Stark shift of methyl azide at 50 kV/cm

Treat methyl azide (SMILES CN=[N+]=[N-]) as a rigid rotor with principal axes a, b and c, ignoring nuclear spin. Its calculated dipole (B3LYP/def2-SVPD) is 2.16 D along the a axis and 0.95 D along the b axis. With no angular momentum about the field, a state is a function of the field's direction n = (x, y, z) in the frame (a, b, c). In GHz, with its rounded rotational constants, a coupling of 0.5034 per D·kV/cm and L = −i n×∇ on the unit sphere,

H = 48.1 L_x² + 5.24 L_y² + 4.88 L_z² − 54.4x − 23.9y.

Bound its lowest eigenvalue E, and how well 50 kV/cm orients the dipole. All claims are about this model, not about experiment.

Bounds, including derived ones and any figure marked "at least", are rounded outwards (lower ones down, upper ones up), and the field term's minimum is rounded down. Gaps and percentages come from the printed bounds.

The field term alone gives E ≥ −59.4186. To use the kinetic energy, take Barta's bound E ≥ min Hψ/ψ with ψ = exp(k·n). The linear part of this local energy is (10.12k_x − 54.4)x + (52.98k_y − 23.9)y, when k_z = 0, and the rest is −48.1(n×k)_x² − 5.24(n×k)_y² − 4.88(n×k)_z². Cancelling the linear part, with k ≈ (5.38, 0.451, 0), proves E ≥ −162, worse than before. The better choice k = (1.9, 0.32, 0) has

Hψ/ψ ≈ −35.172x − 6.946y − 0.5x² + 5.934xy − 17.617y² − 23.842z².

Add 23.85(x² + y² + z² − 1), which is zero, and complete the squares:

23.35(x + 0.1271y − 0.7531)² + 5.856(y − 0.2115)² + 0.00816z² − 37.357.

Done in exact fractions, this gives E ≥ −37.36.

From above, k = (2.2, 0.35, 0) has |⟨n⟩| = coth 2|k| − 1/(2|k|) = 0.7758199, with |k| = 2.227667, and energy (0.7758199/2.227667)(5.06·2.2² + 26.49·0.35² − 54.4·2.2 − 23.9·0.35). Hence E ≤ −34.934.

For a convergent ladder, keep the spherical harmonics up to J, and within the rest replace the field term by its minimum, about −59.4186. That lowers H and leaves only shell J + 1 coupled; higher shells lie above 4.88(J + 2)(J + 3) − 59.4186. At J = 0 the coupled levels solve E = −54.4²/[3(−49.30 − E)] − 23.9²/[3(−6.44 − E)], the rest of shell 1 lies at −6.08, and the bound is the least of all these.

J | lower | Ritz (upper) | gap/|E| | time
0 | −66 | 0 | 188% | 5 ms
1 | −50 | −28 | 63% | 6 ms
2 | −36.6 | −34.1 | 7.1% | 6 ms
3 | −35.069 | −34.972 | 0.28% | 6 ms
4 | −35.0299 | −35.0275 | 0.0069% | 9 ms
5 | −35.029235 | −35.029202 | 9.4×10⁻⁵% | 10 ms
6 | −35.029228 | −35.029227 | 2.9×10⁻⁶% | 10 ms

So the exponentials miss E by 6.7% from below and 0.27% from above, and the ladder passes them at J = 2 and J = 3. Second-order perturbation theory, −(54.4²/10.12 + 23.9²/52.98)/3 = −101.1, is too low by at least 66. Harmonic libration about the field, with quanta 24.08 and 38.04, gives half their sum less 59.4186, or −28.36, too high by at least 6.6. Taken alone, the dipole along a gives [−33.551, −33.550] and the dipole along b gives [−3.4791, −3.4790]; their sum is too low by at least 1.9.

E is concave in the field, and its slope against the relative field is −√(54.4² + 23.9²)⟨cos⟩, for the angle between dipole and field. At 49.5 and 50.5 kV/cm it is at least −34.5819 and −35.47724, against at most −35.02922 midway. So (−34.5819 + 35.02922)/0.01 ≤ √(54.4² + 23.9²)⟨cos⟩ ≤ (−35.02922 + 35.47724)/0.01, and for methyl azide ⟨cos⟩ lies in [0.7528, 0.7541]. The last Ritz state has ⟨n⟩ = (0.768, 0.124, 0), uncertified, for a dipole along (0.916, 0.402, 0). The next eigenvalue of this H, 10.12 above E without a field, lies in [3.344611, 3.344640] by the last row's matrices, which is 38.3738 to 38.3739 above it.

Gaps and ratios use the printed bounds unless stated. Intermediate decimals and uncertified values are each rounded from full precision. The comparisons with E use the table's best bounds, which are tighter than the worked exponentials'.